A few dressed operators in place of all of T1 and T2: three Si–H σ bonds and one Si–Si π bond of disilene

Disilene (H₄Si₂, SMILES [SiH2]=[SiH2], with its heavy atoms numbered from the left). Bond lengths in Å: Si1–Si2 2.20; Si1–H3, Si2–H5, Si2–H6 1.47. We keep 8 electrons in 8 localized RHF/6-31G* orbitals, and freeze the other 24. Filled in the mean field: 1 = σ(Si1–H3), 2 = σ(Si2–H5), 3 = σ(Si2–H6), 4 = π(Si1–Si2). Empty: 5 = π*(Si1–Si2), 6 = σ*(Si1–H3), 7 = σ*(Si2–H5), 8 = σ*(Si2–H6).

H = Σ h_pq E_pq + ½ Σ (pq|rs)(E_pq E_rs − δ_qr E_ps), where E_pq = a_p†a_q + b_p†b_q, and a and b annihilate up and down electrons. Our bounds are for this finite model, defined by these rounded integrals, with h_pq = h_qp, (pq|rs) = (qp|rs) = (rs|pq) and all others zero. Repulsion integrals under 12 were replaced by their mean field. All energies are in millihartree.
h11 = −2201, h22 = −2443, h33 = −2472, h44 = −2023, h55 = −1899, h66 = −1574, h77 = −1834, h88 = −1844, h12 = 19, h13 = 5, h14 = −55, h15 = 19, h16 = −36, h17 = 4, h23 = −65, h24 = 55, h25 = 19, h26 = 4, h27 = −96, h28 = −65, h34 = 55, h35 = 19, h37 = −65, h38 = −86, h45 = 128, h46 = −37, h47 = 37, h48 = 37, h56 = −53, h57 = −53, h58 = −53, h67 = 72, h68 = −43, h78 = −51
(11|11) = 577, (11|22) = 142, (11|33) = 156, (11|44) = 236, (11|55) = 248, (11|66) = 500, (11|77) = 158, (11|88) = 162, (22|22) = 577, (22|33) = 277, (22|44) = 236, (22|55) = 248, (22|66) = 158, (22|77) = 500, (22|88) = 300, (33|33) = 577, (33|44) = 236, (33|55) = 248, (33|66) = 162, (33|77) = 300, (33|88) = 500, (44|44) = 305, (44|55) = 293, (44|66) = 251, (44|77) = 251, (44|88) = 251, (55|55) = 299, (55|66) = 258, (55|77) = 258, (55|88) = 258, (66|66) = 479, (66|77) = 170, (66|88) = 171, (77|77) = 479, (77|88) = 315, (88|88) = 479
(15|15) = 13, (16|16) = 119, (25|25) = 13, (27|27) = 119, (28|28) = 16, (35|35) = 13, (37|37) = 16, (38|38) = 119, (45|45) = 89, (46|46) = 13, (47|47) = 13, (48|48) = 13, (56|56) = 14, (57|57) = 14, (58|58) = 14, (78|78) = 21
(11|14) = 16, (11|15) = −19, (11|16) = −85, (11|17) = 21, (11|26) = −13, (11|27) = 17, (11|38) = 12, (11|45) = 64, (11|46) = 19, (11|56) = 13, (22|16) = 17, (22|17) = −13, (22|24) = −16, (22|25) = −19, (22|26) = 21, (22|27) = −85, (22|37) = 33, (22|38) = 42, (22|45) = −64, (22|47) = −19, (22|57) = 13, (22|78) = 26, (33|16) = 12, (33|27) = 42, (33|28) = 33, (33|34) = −16, (33|35) = −19, (33|38) = −85, (33|45) = −64, (33|48) = −19, (33|58) = 13, (33|78) = 26, (44|16) = 31, (44|27) = 31, (44|38) = 31, (44|78) = −12, (55|16) = 31, (55|27) = 31, (55|38) = 31, (66|14) = 13, (66|15) = −13, (66|16) = −73, (66|17) = 15, (66|26) = −12, (66|27) = 17, (66|38) = 15, (66|45) = 66, (66|78) = −12, (77|16) = 17, (77|17) = −12, (77|24) = −13, (77|25) = −13, (77|26) = 15, (77|27) = −73, (77|37) = 22, (77|38) = 42, (77|45) = −66, (77|78) = 16, (88|16) = 15, (88|27) = 42, (88|28) = 22, (88|34) = −13, (88|35) = −13, (88|38) = −73, (88|45) = −66, (88|78) = 16
(16|45) = 13, (27|45) = −13, (28|78) = 14, (37|78) = 14, (38|45) = −13

Can we bound the energy E of the lowest singlet to within 0.7 with a few well-chosen sums of cubic operators? The variational 2-RDM (two-electron reduced density matrix) lower bound, or bootstrap, is a semidefinite program. Its unknowns are the one- and two-body moments (expectation values), and it minimizes ⟨H⟩ under conditions that the true state meets. The moments that it finds, the minimizer, need not be those of any state. They can be taken real, and averaged over spin rotations. We start with the sum rules ⟨N⟩ = 8, ⟨E_pq N⟩ = 8⟨E_pq⟩ and ⟨S²⟩ = 0, and with ⟨O†O⟩ ≥ 0 for every O that removes two electrons (the P condition), adds two (Q) or moves one (G). The three-index conditions T1 and T2 are large, so we impose them only on a few chosen operators, such as eigenvectors of their matrices at the current minimizer. Each can give a separate inequality, or a row of a small matrix, which covers their combinations too. At each step we try further conditions, shortlist them by their results, and from that list keep the cheapest that meets the target, or else the cheapest that gains at least two thirds as much as the best.

For orbital 1, say, α1 = a1†a1, β1 = b1†b1, α1′ = 1 − α1, n1 = E11, m1 = 2 − n1, S1 is its spin, and z1 and d1 project on zero and double occupation. A configuration lists the number of electrons in each orbital. The upper bound comes from a trial state, here the lowest singlet eigenvector, at −11170.62. Its main configurations, with their weights rounded down, are 22220000 89.8%, 22202000 7.0%, 20220020 0.78%, 22020002 0.78%, 02220200 0.78%, 12212000 0.08%. Numbers are computed in floating point unless they are called proved. Proved bounds are rounded outwards. Unproved energies and gains can be off by 1 in their last digit, as we round them so that they add up. Working uses the printed numbers, an expectation value given without working uses the unrounded moments, and a 0 may be a small number rounded.

Step 1. P, Q and G give −11173.78, which leaves a gap of 3.16. We show a few of the moments, rounded, in units of 10⁻⁴. We mostly pick ones that differ a lot from the trial state's, or that a test below depends on.
moment | meaning | trial state | minimizer
m1m2 | holes in σ(Si1–H3) times holes in σ(Si2–H5) | 4 | 253
m1n7 | holes in σ(Si1–H3) times electrons in σ*(Si2–H5) | 4 | 224
m2n6 | holes in σ(Si2–H5) times electrons in σ*(Si1–H3) | 4 | 244
n7n8 | electrons in σ*(Si2–H5) times electrons in σ*(Si2–H6) | 3 | 107
E87 | an electron from σ*(Si2–H5) to σ*(Si2–H6) | 2 | −1
E72² | a pair from σ(Si2–H5) to σ*(Si2–H5) | −1850 | −1917
E87n6 | an electron from σ*(Si2–H5) to σ*(Si2–H6), times electrons in σ*(Si1–H3) | 0 | 160
Against the trial state, the minimizer changes the terms of H that move no electrons by +4.8. Among the others, it saves most on moving an electron from σ*(Si2–H5) to σ*(Si2–H6) (−0.9), then a pair from σ(Si2–H5) to σ*(Si2–H5) (−0.8), then a pair from σ(Si2–H6) to σ*(Si2–H6) (−0.7).
With K = n5 + n6 + n7 + n8 electrons excited, ⟨K(K − 1)⟩/⟨K⟩ would be 1 for double excitations alone. It is 1.09 in the trial state and 1.91 in the minimizer, whose excitations come in larger bunches.

Erdahl's T1 condition is ⟨O†O + OO†⟩ ≥ 0 for any sum O of products of three annihilators. The three-body terms cancel. T2 is like T1, but for products of a creator followed by two annihilators.
We count one eigenvector for each spin multiplet, and mark the quartets with a star. T1's lowest eigenvalues are −69, −68, −67, −53, −47, −45, −43, −39, −37, −34, −33, −31, −31, −29. T2's lowest eigenvalues are −146, −139, −134, −131, −112, −103, −83, −79, −75, −73, −72, −71, −70, −69. The lowest eigenvector of T2 begins 0.44 b6†b6b1 + 0.43 a6†a6b1 + 0.42 a1†b1a1 − 0.22 b8†b7b1 − 0.22 a8†a7b1. These terms carry 65% of its weight, and on their own give ⟨O†O + OO†⟩ = 1778, so the small terms are what makes it negative.

To find the numbered tests, we scan thousands of simple three-index inequalities at the minimizer, and pick a few that it breaks, favouring short ones with a large estimated gain.

(1) This tests the amplitude for moving an electron from σ*(Si2–H5) to σ*(Si2–H6) with the T2 operators u = E78a3 and v = n6a3, writing (u,v) for ⟨u†v + vu†⟩.
(u,u) = ⟨n8 + ½ m3n7 − ½ m3n8 − ½ n7n8 − 2 S7·S8⟩ = 205 + ½(106) − ½(399) − ½(107) − 2(−1) = 7
(v,v) = ⟨n6 + 2 d6⟩ = 201 + 2(97) = 395
(u,v) = ⟨E87n6⟩ = 160
For O = 3u − v, (O,O) = 9(7) + 395 − 6(160) = −502, which is impossible. The trial state gives 435. Mixing in 502/937 ≈ 54% of the trial state would repair it, so alone it can close at most that much of the gap.

T2′ extends T2 by letting each of its two squares add its own single annihilators, on any of the same orbitals, to O. Three sets in braces give the orbitals for each of O's three factors. Eigenvectors halfway to the trial state are taken at the mean of its moments and the minimizer's. Hastings's perturbative operators are [T, a_p] for empty p and [T†, a_p] for filled p, where T = ½ Σ (pi|qj) E_pi E_qj/(ε_i + ε_j − ε_p − ε_q), over filled i, j and empty p, q, has the double excitations of first-order perturbation theory, and ε is the diagonal of the Fock matrix.
A condition's cost is its number of Lagrange multipliers: one for an equation or inequality, and r(r + 1)/2 for each spin block with r rows, which makes 6304 for P, Q and G. Its gain is the rise in the bound when we add it and solve again.
To search for good orbitals for a type of condition, we estimate the gains of many choices, solve with up to three of the most promising, and list the best. Other candidates may just take the orbitals of a numbered test. In all we solve with 13 conditions, and list 12.
condition | cost | gain
lowest T1 eigenvector | 1 | 0.19
lowest T2 eigenvector | 1 | 0.27
(1) alone | 1 | 0.11
12 lowest T1 eigenvectors as separate inequalities | 12 | 0.41
12 lowest T2 eigenvectors as separate inequalities | 12 | 0.44
12 lowest T1 eigenvectors as one matrix | 78 | 0.64
12 lowest T2 eigenvectors as one matrix | 78 | 0.50
12 lowest T2 eigenvectors halfway to the trial state as one matrix | 78 | 0.86
T2 on {7,8}†{1,4}{7,8} | 172 | 0.40
24 lowest T1 eigenvectors as one matrix | 237 | 0.76
T2′ on the commutators [H, a_p] | 300 | 0.00
T2′ on the perturbative operators | 300 | 0.28
We keep the 12 lowest T2 eigenvectors halfway to the trial state as one matrix, and the gap falls to 2.30.

Step 2.
moment | meaning | trial state | minimizer
m2m3 | holes in σ(Si2–H5) times holes in σ(Si2–H6) | 5 | 110
m2n8 | holes in σ(Si2–H5) times electrons in σ*(Si2–H6) | 7 | 108
m3n8 | holes in σ(Si2–H6) times electrons in σ*(Si2–H6) | 351 | 387
E32² | a pair from σ(Si2–H5) to σ(Si2–H6) | 32 | 81
E72² | a pair from σ(Si2–H5) to σ*(Si2–H5) | −1850 | −1896
⟨K(K − 1)⟩/⟨K⟩ is 1.41, against 1.09 in the trial state.

T1's lowest eigenvalues are −36, −29, −28, −27, −26, −24, −22, −21, −21, −20, −19, −17, −17*, −16. T2's lowest eigenvalues are −55, −54, −50, −48, −45, −43, −41, −40, −39, −37, −36, −36, −35, −34*.

(2) This tests the amplitude for moving a pair from σ(Si2–H5) to σ(Si2–H6) with the T1 operators u = a3b3a8, v = a2b2a8 and w = a4b4a8.
(u,u) = ⟨α3β3α8 + α3′β3′α8′⟩ = ⟨½ n8 + z3 − ½ m3n8⟩ = ½(199) + 100 − ½(387) = 6
(v,v) = ⟨α2β2α8 + α2′β2′α8′⟩ = ⟨½ n8 + z2 − ½ m2n8⟩ = ½(199) + 101 − ½(108) = 146.5
(w,w) = ⟨α4β4α8 + α4′β4′α8′⟩ = ⟨½ n8 + z4 − ½ m4n8⟩ = ½(199) + 732 − ½(78) = 792.5
(u,v) = ⟨a3†b3†b2a2⟩ = ⟨½ E32²⟩ = ½(81) = 40.5
(u,w) = ⟨a4†b4†b3a3⟩ = ⟨½ E43²⟩ = ½(163) = 81.5
(v,w) = ⟨a4†b4†b2a2⟩ = ⟨½ E42²⟩ = ½(165) = 82.5
For O = 16u − 3v − w, (O,O) = 256(6) + 9(146.5) + 792.5 − 96(40.5) − 32(81.5) + 6(82.5) = −2354, which is impossible. The trial state gives 1077.

We solve with 11 conditions, and list 10.
condition | cost | gain
lowest T1 eigenvector | 1 | 0.08
(2) with any coefficients | 6 | 0.16
12 lowest T1 eigenvectors as separate inequalities | 12 | 0.16
12 lowest T2 eigenvectors as separate inequalities | 12 | 0.17
12 lowest T1 eigenvectors halfway to the trial state as one matrix | 58 | 0.51
12 lowest T2 eigenvectors halfway to the trial state as one matrix | 67 | 0.38
12 lowest T1 eigenvectors as one matrix | 78 | 0.31
12 lowest T2 eigenvectors as one matrix | 78 | 0.22
T1 on {2,3}{7,8}{2,3,7,8} | 146 | 0.24
12 lowest T2 eigenvectors in one matrix with those kept | 300 | 0.30
We keep the 12 lowest T1 eigenvectors halfway to the trial state as one matrix, and the gap falls to 1.79.

Step 3.
moment | meaning | trial state | minimizer
m2m3 | holes in σ(Si2–H5) times holes in σ(Si2–H6) | 5 | 95
m2n8 | holes in σ(Si2–H5) times electrons in σ*(Si2–H6) | 7 | 88
E72² | a pair from σ(Si2–H5) to σ*(Si2–H5) | −1850 | −1890
E83² | a pair from σ(Si2–H6) to σ*(Si2–H6) | −1847 | −1883
E82m3 | an electron from σ(Si2–H5) to σ*(Si2–H6), times holes in σ(Si2–H6) | 1 | 22
⟨K(K − 1)⟩/⟨K⟩ is 1.36, against 1.09 in the trial state.

T1's lowest eigenvalues are −26, −22, −21, −18, −18, −18, −17, −16, −15, −14, −14*, −14, −14, −13*. T2's lowest eigenvalues are −38, −37, −35, −34, −33, −32, −32, −31, −30, −29, −28, −27, −27, −27.

(3) This tests the amplitude for moving a pair from σ(Si2–H5) to σ(Si2–H6) with the T2 operators u = b2†a3a8, v = b8†a3a8 and w = b3†a2a8.
(u,u) = ⟨β2′α3α8 + β2α3′α8′⟩ = ⟨½ m3 − ¼ m2m3 + ¼ m2n8 − ¼ m3n8 + ⅓ S2·S3 + ⅓ S2·S8 + ⅓ S3·S8⟩ = ½(209) − ¼(95) + ¼(88) − ¼(379) + ⅓(0) + ⅓(0) + ⅓(−1) ≈ 7.7
(v,v) = ⟨α3α8β8′ + α3′α8′β8⟩ = ⟨½ n8 − d8 + ⅔ S3·S8⟩ = ½(195) − 95 + ⅔(−1) ≈ 1.8
(w,w) = ⟨α2β3′α8 + α2′β3α8′⟩ = ⟨½ m2 − ¼ m2m3 − ¼ m2n8 + ¼ m3n8 + ⅓ S2·S3 + ⅓ S2·S8 + ⅓ S3·S8⟩ = ½(209) − ¼(95) − ¼(88) + ¼(379) + ⅓(0) + ⅓(0) + ⅓(−1) ≈ 153
(u,v) = ⟨b8†b2α3′ − b8†b2α8⟩ = ⟨−½ E82n8 + ⅓ E82m3 − ⅙ E83E32⟩ = −½(1) + ⅓(22) − ⅙(6) ≈ 5.8
(u,w) = ⟨−a3†b3†b2a2⟩ = ⟨−½ E32²⟩ = −½(70) = −35
(v,w) = ⟨−a2†b8†b3a3⟩ = ⟨−½ E23E83⟩ = −½(−1) = 0.5
For O = 5u − 4v + w, (O,O) = 25(7.7) + 16(1.8) + 153 − 40(5.8) + 10(−35) − 8(0.5) ≈ −212, which is impossible. The trial state gives 225.

We solve with 12 conditions, and list 11.
condition | cost | gain
lowest T1 eigenvector | 1 | 0.03
lowest T2 eigenvector | 1 | 0.06
(3) with any coefficients | 6 | 0.02
12 lowest T1 eigenvectors as separate inequalities | 12 | 0.12
12 lowest T2 eigenvectors as separate inequalities | 12 | 0.11
12 lowest T1 eigenvectors as one matrix | 67 | 0.16
12 lowest T2 eigenvectors as one matrix | 78 | 0.16
12 lowest T1 eigenvectors in one matrix with those kept | 237 | 0.25
12 lowest T2 eigenvectors in one matrix with those kept | 300 | 0.21
T2′ on the perturbative operators | 300 | 0.13
T2 on {2,3,4,8}†{2,3}{3,8} | 484 | 0.05
We keep the 12 lowest T1 eigenvectors in one matrix with those kept, and the gap falls to 1.54.

Step 4.
moment | meaning | trial state | minimizer
m1m2 | holes in σ(Si1–H3) times holes in σ(Si2–H5) | 4 | 57
m1n6 | holes in σ(Si1–H3) times electrons in σ*(Si1–H3) | 350 | 368
m2m3 | holes in σ(Si2–H5) times holes in σ(Si2–H6) | 5 | 62
m4n6 | holes in π(Si1–Si2) times electrons in σ*(Si1–H3) | 36 | 77
E72² | a pair from σ(Si2–H5) to σ*(Si2–H5) | −1850 | −1887
Against the trial state, the minimizer changes the terms of H that move no electrons by +2.75. Among the others, it saves most on moving a pair from σ(Si2–H5) to σ*(Si2–H5) (−0.44), then a pair from σ(Si2–H6) to σ*(Si2–H6) (−0.38), then a pair from σ(Si1–H3) to σ*(Si1–H3) (−0.30).
⟨K(K − 1)⟩/⟨K⟩ is 1.28, against 1.09 in the trial state.

T1's lowest eigenvalues are −18, −16, −15, −14, −12, −11, −11, −10, −10*, −10, −9.6*, −9.6, −9.1, −8.8. T2's lowest eigenvalues are −24, −24, −23, −22, −21, −21, −21, −20, −20, −19, −19, −19, −18, −18.

(4) This tests the amplitude for moving an electron from π(Si1–Si2) to π*(Si1–Si2) with the T1 operators u = a1a4a6 and v = a1a5a6.
(u,u) = ⟨α1α4α6 + α1′α4′α6′⟩ = ⟨½ n6 + ¼ m1m4 − ¼ m1n6 − ¼ m4n6 + ⅓ S1·S4 + ⅓ S1·S6 + ⅓ S4·S6⟩ = ½(190) + ¼(68) − ¼(368) − ¼(77) + ⅓(−6) + ⅓(−1) + ⅓(−2) = −2.25, which is already impossible
(v,v) = ⟨α1α5α6 + α1′α5′α6′⟩ = ⟨½ m1 − ¼ m1n5 − ¼ m1n6 + ¼ n5n6 + ⅓ S1·S5 + ⅓ S1·S6 + ⅓ S5·S6⟩ = ½(203) − ¼(101) − ¼(368) + ¼(76) + ⅓(−2) + ⅓(−1) + ⅓(−1) ≈ 1.9
(u,v) = ⟨−a5†a4α1′ + a5†a4α6⟩ = ⟨−⅙ E54m1 + ⅙ E54n6 − ⅙ E51E14 − ⅙ E64E56⟩ = −⅙(3) + ⅙(−7) − ⅙(−1) − ⅙(3) = −2
For O = 2u + v, (O,O) = 4(−2.25) + 1.9 + 4(−2) = −15.1, which is impossible. The trial state gives 1.6.

We solve with 11 conditions, and list 10.
condition | cost | gain
(4) alone | 1 | 0.01
12 lowest T1 eigenvectors as separate inequalities | 12 | 0.07
12 lowest T2 eigenvectors as separate inequalities | 12 | 0.09
12 lowest T1 eigenvectors as one matrix | 58 | 0.11
12 lowest T1 eigenvectors halfway to the trial state as one matrix | 58 | 0.22
12 lowest T2 eigenvectors as one matrix | 78 | 0.11
12 lowest T2 eigenvectors halfway to the trial state as one matrix | 78 | 0.17
12 lowest T2 eigenvectors in one matrix with those kept | 300 | 0.14
T1 on {3,8}{2,3,4,5}{2,3,4,5} | 451 | 0.12
12 lowest T1 eigenvectors in one matrix with those kept | 511 | 0.22
We keep the 12 lowest T1 eigenvectors halfway to the trial state as one matrix, and the gap falls to 1.32.

Step 5.
moment | meaning | trial state | minimizer
m1m2 | holes in σ(Si1–H3) times holes in σ(Si2–H5) | 4 | 59
m1n5 | holes in σ(Si1–H3) times electrons in π*(Si1–Si2) | 57 | 90
m1n6 | holes in σ(Si1–H3) times electrons in σ*(Si1–H3) | 350 | 365
m2m3 | holes in σ(Si2–H5) times holes in σ(Si2–H6) | 5 | 54
E72² | a pair from σ(Si2–H5) to σ*(Si2–H5) | −1850 | −1888
⟨K(K − 1)⟩/⟨K⟩ is 1.27, against 1.09 in the trial state.

T1's lowest eigenvalues are −14, −12, −11, −10, −9.6, −9.2, −8.9, −8.2, −8.0, −7.7, −7.4, −7.1*, −7.0, −6.6. T2's lowest eigenvalues are −21, −19, −18, −18, −18, −17, −17, −17, −16, −16, −16, −15, −15, −15. The lowest eigenvector of T2 begins 0.32 b2†b8b3 − 0.29 b5†b5b4 − 0.25 a5†a5b4 − 0.19 a4†b5a5 − 0.18 b7†b5b4. These terms carry 32% of its weight, and on their own give ⟨O†O + OO†⟩ = 52.

(5) This tests the amplitude for moving an electron from π(Si1–Si2) to π*(Si1–Si2) with the T1 operators u = a1a4a6 and v = a1a5a6.
(u,u) = ⟨α1α4α6 + α1′α4′α6′⟩ = ⟨½ n6 + ¼ m1m4 − ¼ m1n6 − ¼ m4n6 + ⅓ S1·S4 + ⅓ S1·S6 + ⅓ S4·S6⟩ = ½(189) + ¼(60) − ¼(365) − ¼(64) + ⅓(−8) + ⅓(−1) + ⅓(0) = −0.75, which is already impossible
(v,v) = ⟨α1α5α6 + α1′α5′α6′⟩ = ⟨½ m1 − ¼ m1n5 − ¼ m1n6 + ¼ n5n6 + ⅓ S1·S5 + ⅓ S1·S6 + ⅓ S5·S6⟩ = ½(201) − ¼(90) − ¼(365) + ¼(63) + ⅓(−2) + ⅓(−1) + ⅓(−2) ≈ 0.8
(u,v) = ⟨−a5†a4α1′ + a5†a4α6⟩ = ⟨−⅙ E54m1 + ⅙ E54n6 − ⅙ E51E14 − ⅙ E64E56⟩ = −⅙(0) + ⅙(−8) − ⅙(−3) − ⅙(5) ≈ −1.7
For O = u + v, (O,O) = −0.75 + 0.8 + 2(−1.7) = −3.35, which is impossible. The trial state gives 0.6. So alone it can close at most 3.35/3.95 ≈ 85% of the gap.

We solve with 11 conditions, and list 10.
condition | cost | gain
lowest T2 eigenvector | 1 | 0.06
(5) alone | 1 | 0.02
12 lowest T1 eigenvectors as separate inequalities | 12 | 0.07
12 lowest T2 eigenvectors as separate inequalities | 12 | 0.09
12 lowest T1 eigenvectors as one matrix | 67 | 0.09
12 lowest T1 eigenvectors halfway to the trial state as one matrix | 67 | 0.15
12 lowest T2 eigenvectors as one matrix | 78 | 0.12
T2 on {2,3,4,5}†{3}{2,8} | 172 | 0.02
12 lowest T2 eigenvectors in one matrix with those kept | 300 | 0.15
12 lowest T1 eigenvectors in one matrix with those kept | 924 | 0.29
We keep the 12 lowest T1 eigenvectors in one matrix with those kept, and the gap falls to 1.03.

Step 6.
moment | meaning | trial state | minimizer
m1m2 | holes in σ(Si1–H3) times holes in σ(Si2–H5) | 4 | 64
m1n5 | holes in σ(Si1–H3) times electrons in π*(Si1–Si2) | 57 | 87
m1n6 | holes in σ(Si1–H3) times electrons in σ*(Si1–H3) | 350 | 361
m2n6 | holes in σ(Si2–H5) times electrons in σ*(Si1–H3) | 4 | 51
E72² | a pair from σ(Si2–H5) to σ*(Si2–H5) | −1850 | −1888

T1's lowest eigenvalues are −6.8, −6.3, −6.1, −5.6, −5.0, −4.8, −4.6, −4.3*, −4.3, −4.1, −3.9, −3.8, −3.5*, −3.5. T2's lowest eigenvalues are −15, −15, −14, −14, −13, −11, −11, −11, −10, −9.6, −9.4, −9.2, −8.9, −8.5. The lowest eigenvector of T2 begins 0.34 a6†a6b1 + 0.33 b5†b5b4 + 0.31 b6†b6b1 + 0.29 a5†a5b4 + 0.28 a1†b1a1. These terms carry 48% of its weight, and on their own give ⟨O†O + OO†⟩ = 1113.

(6) This tests the amplitude for moving an electron from π(Si1–Si2) to π*(Si1–Si2) with the T1 operators u = a1a4a6, v = a1a5a6 and w = a4a5a6.
(u,u) = ⟨α1α4α6 + α1′α4′α6′⟩ = ⟨½ n6 + ¼ m1m4 − ¼ m1n6 − ¼ m4n6 + ⅓ S1·S4 + ⅓ S1·S6 + ⅓ S4·S6⟩ = 0
(v,v) = ⟨α1α5α6 + α1′α5′α6′⟩ = ⟨½ m1 − ¼ m1n5 − ¼ m1n6 + ¼ n5n6 + ⅓ S1·S5 + ⅓ S1·S6 + ⅓ S5·S6⟩ = 0
(w,w) = ⟨α4α5α6 + α4′α5′α6′⟩ = ⟨½ m4 − ¼ m4n5 − ¼ m4n6 + ¼ n5n6 + ⅓ S4·S5 + ⅓ S4·S6 + ⅓ S5·S6⟩ = 6
(u,v) = ⟨−a5†a4α1′ + a5†a4α6⟩ = ⟨−⅙ E54m1 + ⅙ E54n6 − ⅙ E51E14 − ⅙ E64E56⟩ = −1
(u,w) = ⟨a5†a1α4′ − a5†a1α6⟩ = ⟨⅙ E51m4 − ⅙ E51n6 + ⅙ E54E41 + ⅙ E61E56⟩ = 0
(v,w) = ⟨−a4†a1 + a4†a1α5 + a4†a1α6⟩ = ⟨−½ E41 + ⅙ E41n5 + ⅙ E41n6 − ⅙ E51E45 − ⅙ E61E46⟩ = −1
For O = 5u + 5v + w, (O,O) = 25(0) + 25(0) + 6 + 50(−1) + 10(0) + 10(−1) = −54, which is impossible. The trial state gives 16.7. So alone it can close at most 54/70.7 ≈ 76% of the gap.

We solve with 11 conditions, and list 10.
condition | cost | gain
(6) alone | 1 | 0.01
12 lowest T1 eigenvectors as separate inequalities | 12 | 0.05
12 lowest T2 eigenvectors as separate inequalities | 12 | 0.07
24 lowest T2 eigenvectors as separate inequalities | 24 | 0.08
12 lowest T1 eigenvectors halfway to the trial state as one matrix | 58 | 0.16
12 lowest T1 eigenvectors as one matrix | 67 | 0.07
12 lowest T2 eigenvectors as one matrix | 78 | 0.09
12 lowest T2 eigenvectors in one matrix with those kept | 300 | 0.11
T1 on {1,6}{1,4,5}{3,4,5,6} | 480 | 0.06
12 lowest T1 eigenvectors in one matrix with those kept | 1459 | 0.16
We keep the 12 lowest T1 eigenvectors halfway to the trial state as one matrix, and the gap falls to 0.87.

We stop here, at our limit of six steps.

These six additions cost 1413, and fall short of the target. Leaving out each addition in turn would lose 0.22, 0.00, 0.00, 0.00, 0.34 and 0.16. For comparison, P, Q and G would leave 0.51 with all of T1 at a cost of 15792, or 0.03 with all of T2′ at a cost of 164856.

For the conditions that we kept, the Lagrange multipliers write H as a constant plus terms with nonnegative expectation values (a sum-of-squares certificate, too long to print). Rounding them and the trial state, checking in exact arithmetic and rounding the result outwards proves −11171.49 ≤ E ≤ −11170.61.
Evaluating the certificate in the trial state shows where the remaining gap is, rounded so as to add up: 0.06 in P, 0.05 in Q, 0.29 in G, 0.10 in step 1's addition, 0.32 in step 5's addition and 0.05 in step 6's addition. The other conditions have under 0.01 each.